The one-dimensional soft-Coulomb model of [He–Li–He]³⁺

Four electrons on a continuous line repel by w(r) = 1/√(r² + 1), in atomic units. Fixed nuclei of charges 2, 3 and 2 at x = −2.25, −0.25 and 2.25 attract each with v(x) = −2/√((x + 2.25)² + 1) − 3/√((x + 0.25)² + 1) − 2/√((x − 2.25)² + 1). E is the lowest singlet, and E′ the lowest triplet. Nuclear repulsion is not included.

Bounds, including those on v, orbital energies and Onsager's cost, are rounded outwards (lower ones down, upper ones up). Gaps and the percentage recovered come from the printed numbers.

Cutting the line at ±9 with Neumann conditions can only lower E, and v ≥ −0.811 outside. With one, two, three or four electrons out there, their repulsion dropped and the rest bounded as below, the energy is at least −9.896 − 0.811 = −10.707, −7.470 − 2 × 0.811 = −9.092, −4.097 − 3 × 0.811 = −6.530 or −4 × 0.811 = −3.244. So a lower bound for |x| < 9 holds on the whole line, up to −10.707.

At the nuclei, v(−2.25) = −2 − 3/√5 − 2/√21.25 = −3.776, v(−0.25) = −2/√5 − 3 − 2/√7.25 = −4.637 and v(2.25) = −2/√21.25 − 3/√7.25 − 2 = −3.548. Inside the cuts, orbitals 1 to 5 have energies of at least −4.097, −3.398, −2.971, −2.387, −1.875. Dropping w gives E ≥ −2 × 4.097 − 2 × 3.398 = −14.990.

Onsager: w is positive definite, so the four electrons with countercharges 1.1, 1.7 and 1.1 at −2.25, −0.25 and 2.25 have energy ≥ 0, self-terms included. In place of their repulsion, v becomes −0.9/√((x + 2.25)² + 1) − 1.3/√((x + 0.25)² + 1) − 0.9/√((x − 2.25)² + 1), at a cost of ½(4 + 1.1² + 1.7² + 1.1²)w(0) + 1.87w(2) + 1.87w(2.5) + 1.21w(4.5) ≤ 6.449. The new levels inside the cuts give E ≥ −2 × 1.730 − 2 × 1.336 − 6.449 = −12.581, recovering 76% of w's effect (about 3.18).

A preliminary trial state gives E ≤ −11.8. Bazley's inequality w ≥ P[P(w + c)⁻¹P]⁻¹P − c holds for any projection P and shift c > 0. If P keeps the orbital products with energy under the cutoff −11.8 + 6c, all others stay at or above −11.8, and a finite matrix gives the bound. Projected singly, the pairs in the orbitals (1,1,2,2), even or odd under exchange, would trade means for harmonic means:
pair | number | ⟨w⟩ | 1/⟨1/(w + 0.1)⟩ − 0.1
(1,1) even | 1 | 0.755 | 0.697
(1,2) odd | 3 | 0.581 − 0.100 ≈ 0.481 | 0.439
(1,2) even | 1 | 0.581 + 0.100 ≈ 0.681 | 0.609
(2,2) even | 1 | 0.563 | 0.452
First order is about −14.990 + 0.755 + 3 × 0.481 + 0.681 + 0.563 ≈ −11.548. The cutoff −11.2 keeps 74 singlets and gives −11.820. The best trial state's main configurations in the first eight orbitals have these uncertified weights.
orbitals | energy | in that matrix's lowest state | in the best trial state
(1,1,2,2) | −2 × 4.097 − 2 × 3.398 = −14.990 | 0.7473 | 0.7431
(1,1,2,4) | −2 × 4.097 − 3.398 − 2.387 = −13.979 | 0.1125 | 0.1137
(1,2,2,3) | −4.097 − 2 × 3.398 − 2.971 = −13.864 | 0.0530 | 0.0545
(1,1,2,3) | −2 × 4.097 − 3.398 − 2.971 = −14.563 | 0.0426 | 0.0429
(1,1,3,3) | −2 × 4.097 − 2 × 2.971 = −14.136 | 0.0347 | 0.0348
(1,1,3,5) | −2 × 4.097 − 2.971 − 1.875 = −13.040 | 0.0017 | 0.0018
(1,2,3,3) | −4.097 − 3.398 − 2 × 2.971 = −13.437 | 0.0016 | 0.0017
all others | – | 0.0066 | 0.0075

Rayleigh–Ritz with walls at ±9 gives upper bounds, and gaps are relative to w's effect, 3.18.
c | cutoff | Neumann states | lower | upper | gap | time
0.1 | −11.2 | 74 | −11.820 | −11.807 | 0.41% | 70 ms
0.3 | −10 | 189 | −11.8129 | −11.8088 | 0.13% | 0.12 s
0.7 | −7.6 | 852 | −11.81010 | −11.80929 | 0.025% | 0.52 s
At the fixed cutoff −10, c = 0.015 gives −11.8154, c = 0.15 gives −11.8139, c = 0.3 gives −11.8129 and c = 0.33 gives only the omitted states' −10 − 6 × 0.33 = −11.98. Altogether −11.81010 ≤ E ≤ −11.80929.

The same method encloses the other state.
state | bound without w (inside the cuts) | main orbitals and weight | lower | upper | minus E
lowest triplet | −14.563 | (1,1,2,3), 84% | −11.61389 | −11.61296 | [0.19540, 0.19714]

Moving the three nuclei gives:
spacings | nuclear repulsion | that plus E | E′ − E (≥ 0 by Lieb–Mattis)
1, 1.5 | 6w(1) + 6w(1.5) + 4w(2.5) = 9.0564 | [−4.8843, −4.8827] | [0.5649, 0.5683]
1.5, 2 | 6w(1.5) + 6w(2) + 4w(3.5) = 7.1104 | [−5.7140, −5.7129] | [0.3770, 0.3809]
2, 2.5 | 6w(2) + 6w(2.5) + 4w(4.5) = 5.779347 | [−6.03076, −6.02994] | [0.19540, 0.19714]
2.5, 3 | 6w(2.5) + 6w(3) + 4w(5.5) = 4.8413 | [−6.1421, −6.1406] | [0.0643, 0.0698]
3.5, 4 | 6w(3.5) + 6w(4) + 4w(7.5) = 3.6322 | [−6.2824, −6.2786] | [0, 0.0059]
The total falls at each step outwards.